Density-matrix conditions for two tetrahedra that share a corner in the attractive Hubbard model

The seven sites have one orbital each, and the 12 bonds are 1–2–3–4, 5–6–7, 1–3, 1–4, 1–5, 1–6, 1–7, 2–4 and 5–7. The Hamiltonian is H = −t Σ hᵢⱼ + U Σ nᵢ↑nᵢ↓, where hᵢⱼ = Σσ (c†ᵢσ cⱼσ + h.c.) hops along a bond. Here t = 1 and U = −6, so energies are in units of t.

We bound E₀, the lowest energy of this finite lattice model with nine electrons and any spin, by minimizing ⟨H⟩ under conditions that every two-electron density matrix obeys. The dual solutions are verified in interval arithmetic.

Bounds are rounded outwards (lower ones down, upper ones up, after a tiny safety margin that can shift even round values). Gaps, gains and their percentages come from the printed numbers.

The one-electron levels are −3.646, −2, 1 (four times) and 1.646, so nine free electrons leave an open shell, with five in the four orbitals at 1. The best determinant found gives E₀ ≤ −27.648 and a Lanczos vector of spin 1/2 over 735 determinants gives E₀ ≤ −28.097, a correlation energy of 0.449.

Averaged over spin rotations and the 72 permutations of the sites that preserve H, the one- and two-electron density matrices have 49 distinct entries, which fix ⟨H⟩ and are tied by ⟨Σnᵢ⟩ = 9 and ⟨c†c(Σnᵢ − 9)⟩ = 0. Condition D asks for ⟨A†A⟩ ≥ 0 for every combination A of products cc, which gives blocks of 28 singlet and 21 triplet pairs. Alone, it lets all 36 electron pairs take the ground state of two electrons with the one-body terms divided by 8. That energy is at least −6.0449 for a singlet and −0.7058 for a triplet, so E₀ ≥ 36×(−6.0449) = −217.6164. This puts 5.25 electrons in one orbital.

Q does the same for c†c†, and G for c†c less a constant, with 49 charge and 49 spin operators. T1 and T2 ask for ⟨A†A + AA†⟩ ≥ 0 with A made of ccc or of c†cc, in which three-electron terms cancel; T2 has 343 spin-½ and 147 spin-3/2 operators. Symmetry splits the blocks further.

conditions | largest block | seconds | E₀ ≥ | gap/correlation energy
DQ | 11 | 0.04 | −73.273 | 10061%
DG | 15 | 0.06 | −30.526 | 541%
DQG | 15 | 0.08 | −30.250 | 480%
DQG + T1 | 30 | 0.1 | −30.240 | 477%
DQG + T2 terms within a bond | 24 | 0.1 | −30.225 | 474%
DQG + T2 terms on any two sites | 39 | 0.1 | −30.162 | 460%
DQG + T1 + T2 | 93 | 0.9 | −30.120 | 451%
DQG at Sᶻ = ½, without the spin average | 29 | 0.2 | −28.569 | 105%

The optima found violate the missing conditions by these lowest eigenvalues, for A with a unit vector of coefficients over distinct products of spin orbitals.

optimum | Q (singlet, triplet) | G (charge, spin) | T1 (spin ½, 3/2) | T2 (spin ½, 3/2)
D | −2.0, −2.0 | −6.4, −18 | −2.4, −2.4 | −18, −18
DQ | imposed | −1.3, −1.9 | −0.36, −0.36 | −1.9, −1.9
DG | −0.29, −0.082 | imposed | −0.26, −0.043 | −0.32, −0.12
DQG | imposed | imposed | −0.058, ≥ 0 | −0.080, −0.035
DQG + T1 | imposed | imposed | imposed | −0.045, −0.022

A most violated T2 operator at the DQG optimum has 22%, 42% and 36% of its weight on one, two and three sites. Of the 0.130 that T1 and T2 gain together, T1 alone brings 8% and T2 within bonds 19%. Taking one block out of DQG lowers its unrounded bound by 42.617 for G's spin block, 0.079 for Q's singlets, 0.018 for G's charge block, 0.003 for D's singlets and 0.001 for Q's triplets, and by under 0.001 for D's triplets. Some of the uncertified optimal moments compare with the symmetry-averaged trial state's as follows.

moment | DQ | DQG | all five | trial state
⟨n₁⟩ | 0.811 | 0.612 | 0.633 | 0.502
⟨n₂⟩ | 1.365 | 1.398 | 1.395 | 1.416
⟨n₁↑n₁↓⟩ | 2.140 | 0.232 | 0.235 | 0.114
⟨n₂↑n₂↓⟩ | 1.615 | 0.664 | 0.661 | 0.620
⟨h₁₂⟩ | 0.224 | 0.514 | 0.494 | 0.554
⟨h₂₃⟩ | 0.160 | 0.314 | 0.326 | 0.294
⟨S₁·S₂⟩ | −0.012 | −0.018 | −0.020 | −0.017
⟨S₂·S₃⟩ | −0.009 | −0.014 | −0.015 | −0.004
natural occupation 4 | 1.285 | 1.241 | 1.232 | 1.269
natural occupation 5 | 1.285 | 1.241 | 1.232 | 1.269
natural occupation 6 | 1.285 | 1.241 | 1.232 | 1.269

As the electron number N varies, the first three rungs give these lower bounds.

N | best determinant | trial spin | E₀ ≤ | DQ | DG | DQG | last gap/correlation energy
5 | −16.811 | 1/2 | −17.850 | −61.480 | −20.071 | −19.944 | 202%
6 | −20.730 | 0 | −22.307 | −90.953 | −22.840 | −22.599 | 19%
7 | −22.279 | 1/2 | −23.099 | −126.001 | −25.483 | −25.199 | 256%
8 | −26.490 | 0 | −27.554 | −97.205 | −28.040 | −27.749 | 18%
9 | −27.648 | 1/2 | −28.097 | −73.273 | −30.526 | −30.250 | 480%
10 | −31.955 | 0 | −32.595 | −55.350 | −32.956 | −32.710 | 18%
11 | −32.641 | 1/2 | −32.983 | −43.458 | −35.338 | −35.114 | 623%